An electron in a hexagonal nanocrystal with 14 facets

In nm, the crystal is cut out by z ≥ −5, x ≤ 5, z ≤ 3 and x + z ≤ 7, with their images under rotations by 60° about z. Bound the lowest eigenvalue λ of the continuum −∇² with hard walls, and the confinement energy 38.1λ/m meV for an effective mass of m = 0.25 electron masses.

Bounds are rounded outwards (lower ones down, upper ones up). Gaps, percentages and energies in meV come from the printed bounds.

facet | copies | corners | area | distance from (0, 0, −1) | copies×area/distance
z = −5 | 1 | (−5, −5√3/3, −5), (0, −10√3/3, −5), (5, −5√3/3, −5), (5, 5√3/3, −5), (0, 10√3/3, −5), (−5, 5√3/3, −5) | 50√3 | 4 | 25√3/2
x = 5 | 6 | (5, −5√3/3, −5), (5, 5√3/3, −5), (5, 5√3/3, 2), (5, −5√3/3, 2) | 70√3/3 | 5 | 28√3
z = 3 | 1 | (−4, −4√3/3, 3), (0, −8√3/3, 3), (4, −4√3/3, 3), (4, 4√3/3, 3), (0, 8√3/3, 3), (−4, 4√3/3, 3) | 32√3 | 4 | 8√3
x + z = 7 | 6 | (5, −5√3/3, 2), (5, 5√3/3, 2), (4, 4√3/3, 3), (4, −4√3/3, 3) | 3√6 | 4√2 | 9√3/2

The volume is 200√3/3 + 700√3/3 + 128√3/3 + 48√3 = 1172√3/3, and a ball of that volume has a lower level (Faber–Krahn), so λ ≥ 0.3327. A trial state that is constant on scaled copies of the surface gives λ ≤ π²Σ(area/distance)/(3×volume) ≈ π²×91.799/(3×676.65), at most 0.4464.

The section at height z has the area S = 50√3 for −5 ≤ z ≤ 2 and 98√3 − 28√3 z + 2√3 z² for 2 ≤ z ≤ 3. By Faber–Krahn in the plane it costs at least V = (2.4048255…)²π/S, so the lowest level of −f″ + Vf is a lower bound. With each slab's least V, integrate −f″ + Vf = 0.362f downwards from f(3) = 0:

down to z | largest S | V ≥ | −f′/f
2.5 | 70.148 | 0.259 | 1.98
2 | 86.60 | 0.209 | 0.951
1.5 | 86.60 | 0.209 | 0.589
1 | 86.60 | 0.209 | 0.394
0.5 | 86.60 | 0.209 | 0.264
0 | 86.60 | 0.209 | 0.165
−0.5 | 86.60 | 0.209 | 0.080
−1 | 86.60 | 0.209 | 0.0027
−1.5 | 86.60 | 0.209 | −0.075
−2 | 86.60 | 0.209 | −0.158
−2.5 | 86.60 | 0.209 | −0.256
−3 | 86.60 | 0.209 | −0.383
−3.5 | 86.60 | 0.209 | −0.572
−4 | 86.60 | 0.209 | −0.914
−4.5 | 86.60 | 0.209 | −1.85
−5 | 86.60 | 0.209 | −30

With no node, λ ≥ 0.362. Among states even under x → −x and y → −y, Liu's Crouzeix–Raviart bound (11633 faces) puts the first two levels above 0.341 and 0.702. Given the second, Lehmann–Goerisch turns each Ritz upper bound into a lower one, here with polynomials on 58 tetrahedra:

degree | functions | lower | upper | gap/upper | time
2 | 66 | 0.360 | 0.379 | 5.0% | 20 ms
3 | 235 | 0.36931 | 0.36996 | 0.18% | 50 ms
4 | 572 | 0.369604 | 0.369703 | 0.027% | 90 ms
6 | 1982 | 0.369655 | 0.369668 | 0.0035% | 0.5 s

With 0.369655 ≤ λ ≤ 0.369668, the energy is 56.3354 to 56.3375 meV, of which Faber–Krahn proves 90% and the slices 98%. The lowest level that is odd under x → −x lies in [0.69928, 0.70029], by the same method, so it is 50.23 to 50.39 meV higher.